The curvature of the energy in N for the spin-1/2 XXZ model on a ring of seven sites

The bonds ⟨ij⟩ are 1–2, 1–7, 2–3, 3–4, 4–5, 5–6, 6–7. H = Σ J [Δ SᵢᶻSⱼᶻ − SᵢˣSⱼˣ − SᵢʸSⱼʸ], in the sector whose total Sᶻ is N below its maximum. With E(N) the lowest eigenvalue, is G = E(N + 1) + E(N − 1) − 2E(N) positive?
  (a) N = 3; J = 4; Δ = 3
  (b) N = 3; J = 4; Δ = 1

Bounds are rounded outwards (lower ones down, upper ones up). Percentages come from the rounded numbers as printed.

(a) Take N = 2. No off-diagonal element is positive, so by Perron–Frobenius some ground state is nonnegative and has every symmetry. Up to the site permutations (1 2 3 4 5 6 7) and (1 2)(3 7)(4 6), the amplitudes (with their weights) are ψ₁ on ↓↓↑↑↑↑↑ (7), ψ₂ on ↓↑↓↑↑↑↑ (7), ψ₃ on ↓↑↑↓↑↑↑ (7). The weight w counts the configurations that share an amplitude. H is symmetric for the squared norm Σ wψ², and ⟨H⟩ = Σ wψ(Hψ)/Σ wψ². On the amplitudes, H acts as
  (Hψ)₁ = 9ψ₁ − 4ψ₂
  (Hψ)₂ = −4ψ₁ − 3ψ₂ − 4ψ₃
  (Hψ)₃ = −4ψ₂ − 7ψ₃
For any positive ψ, the lowest level is a weighted average of the entry-by-entry ratios Hψ/ψ, as the overlap of ψ with that nonnegative ground state shows. So the least ratio is a lower bound (Barta), while ⟨H⟩ is an upper bound. ψ = (5, 22, 32) gives Hψ = (−43, −214, −312), with ratios of about −8.6, −9.73, −9.75. The least gives E(2) ≥ −39/4 = −9.75, and ⟨H⟩ = (−1505 − 32956 − 69888)/(175 + 3388 + 7168) = −4969/511 ≤ −9.7240.

Take N = 3. The amplitudes (with their weights) are ψ₁ on ↓↓↓↑↑↑↑ (7), ψ₂ on ↓↓↑↓↑↑↑ (14), ψ₃ on ↓↓↑↑↓↑↑ (7), ψ₄ on ↓↑↓↑↓↑↑ (7). Now
  (Hψ)₁ = 9ψ₁ − 4ψ₂
  (Hψ)₂ = −2ψ₁ − 5ψ₂ − 2ψ₃ − 2ψ₄
  (Hψ)₃ = −4ψ₂ − 3ψ₃ − 4ψ₄
  (Hψ)₄ = −4ψ₂ − 4ψ₃ − 19ψ₄
ψ = (1, 5, 8, 30) gives Hψ = (−11, −103, −164, −622), with ratios of about −11, −20.6, −20.5, −20.73. The least gives E(3) ≥ −311/15 ≥ −20.7334, and ⟨H⟩ = (−77 − 7210 − 9184 − 130620)/(7 + 350 + 448 + 6300) ≤ −20.7024.

Take N = 4. The amplitudes (with their weights) are ψ₁ on ↓↓↓↓↑↑↑ (7), ψ₂ on ↓↓↓↑↓↑↑ (14), ψ₃ on ↓↓↑↓↓↑↑ (7), ψ₄ on ↓↓↑↓↑↓↑ (7). Now
  (Hψ)₁ = 9ψ₁ − 4ψ₂
  (Hψ)₂ = −2ψ₁ − 5ψ₂ − 2ψ₃ − 2ψ₄
  (Hψ)₃ = −4ψ₂ − 3ψ₃ − 4ψ₄
  (Hψ)₄ = −4ψ₂ − 4ψ₃ − 19ψ₄
ψ = (1, 5, 8, 30) gives Hψ = (−11, −103, −164, −622), with ratios of about −11, −20.6, −20.5, −20.73. The least gives E(4) ≥ −311/15 ≥ −20.7334, and ⟨H⟩ = (−77 − 7210 − 9184 − 130620)/(7 + 350 + 448 + 6300) ≤ −20.7024.

Hence G ≥ −20.7334 − 9.75 − 2·(−20.7024) = 10.9214 and G ≤ −20.7024 − 9.724 − 2·(−20.7334) = 11.0404, a range of 1.1% of the uncertified numerical value 10.981. So G > 0, and at any chemical potential μ strictly between −10.9524 and −0.031, E − μN is lower at N = 3 than at 2 or 4.

(b) Take N = 2. Up to the site permutations (1 2 3 4 5 6 7) and (1 2)(3 7)(4 6), the amplitudes (with their weights) are ψ₁ on ↓↓↑↑↑↑↑ (7), ψ₂ on ↓↑↓↑↑↑↑ (7), ψ₃ on ↓↑↑↓↑↑↑ (7). Now
  (Hψ)₁ = 3ψ₁ − 4ψ₂
  (Hψ)₂ = −4ψ₁ − ψ₂ − 4ψ₃
  (Hψ)₃ = −4ψ₂ − 5ψ₃
ψ = (7, 19, 26) gives Hψ = (−55, −151, −206), with ratios of about −7.86, −7.95, −7.92. The least gives E(2) ≥ −151/19 ≥ −7.9474, and ⟨H⟩ = (−2695 − 20083 − 37492)/(343 + 2527 + 4732) = −1435/181 ≤ −7.9281.

Take N = 3. The amplitudes (with their weights) are ψ₁ on ↓↓↓↑↑↑↑ (7), ψ₂ on ↓↓↑↓↑↑↑ (14), ψ₃ on ↓↓↑↑↓↑↑ (7), ψ₄ on ↓↑↓↑↓↑↑ (7). Now
  (Hψ)₁ = 3ψ₁ − 4ψ₂
  (Hψ)₂ = −2ψ₁ − 3ψ₂ − 2ψ₃ − 2ψ₄
  (Hψ)₃ = −4ψ₂ − ψ₃ − 4ψ₄
  (Hψ)₄ = −4ψ₂ − 4ψ₃ − 9ψ₄
ψ = (3, 8, 11, 23) gives Hψ = (−23, −98, −135, −283), with ratios of about −7.67, −12.25, −12.27, −12.30. The least gives E(3) ≥ −283/23 ≥ −12.3044, and ⟨H⟩ = (−483 − 10976 − 10395 − 45563)/(63 + 896 + 847 + 3703) = −9631/787 ≤ −12.2376.

Take N = 4. The amplitudes (with their weights) are ψ₁ on ↓↓↓↓↑↑↑ (7), ψ₂ on ↓↓↓↑↓↑↑ (14), ψ₃ on ↓↓↑↓↓↑↑ (7), ψ₄ on ↓↓↑↓↑↓↑ (7). Now
  (Hψ)₁ = 3ψ₁ − 4ψ₂
  (Hψ)₂ = −2ψ₁ − 3ψ₂ − 2ψ₃ − 2ψ₄
  (Hψ)₃ = −4ψ₂ − ψ₃ − 4ψ₄
  (Hψ)₄ = −4ψ₂ − 4ψ₃ − 9ψ₄
ψ = (3, 8, 11, 23) gives Hψ = (−23, −98, −135, −283), with ratios of about −7.67, −12.25, −12.27, −12.30. The least gives E(4) ≥ −283/23 ≥ −12.3044, and ⟨H⟩ = (−483 − 10976 − 10395 − 45563)/(63 + 896 + 847 + 3703) = −9631/787 ≤ −12.2376.

Hence G ≥ −12.3044 − 7.9474 − 2·(−12.2376) = 4.2234 and G ≤ −12.2376 − 7.9281 − 2·(−12.3044) = 4.4431, a range of 5.1% of the numerical value 4.326. So G > 0, and at any chemical potential μ strictly between −4.2902 and −0.0668, E − μN is lower at N = 3 than at 2 or 4.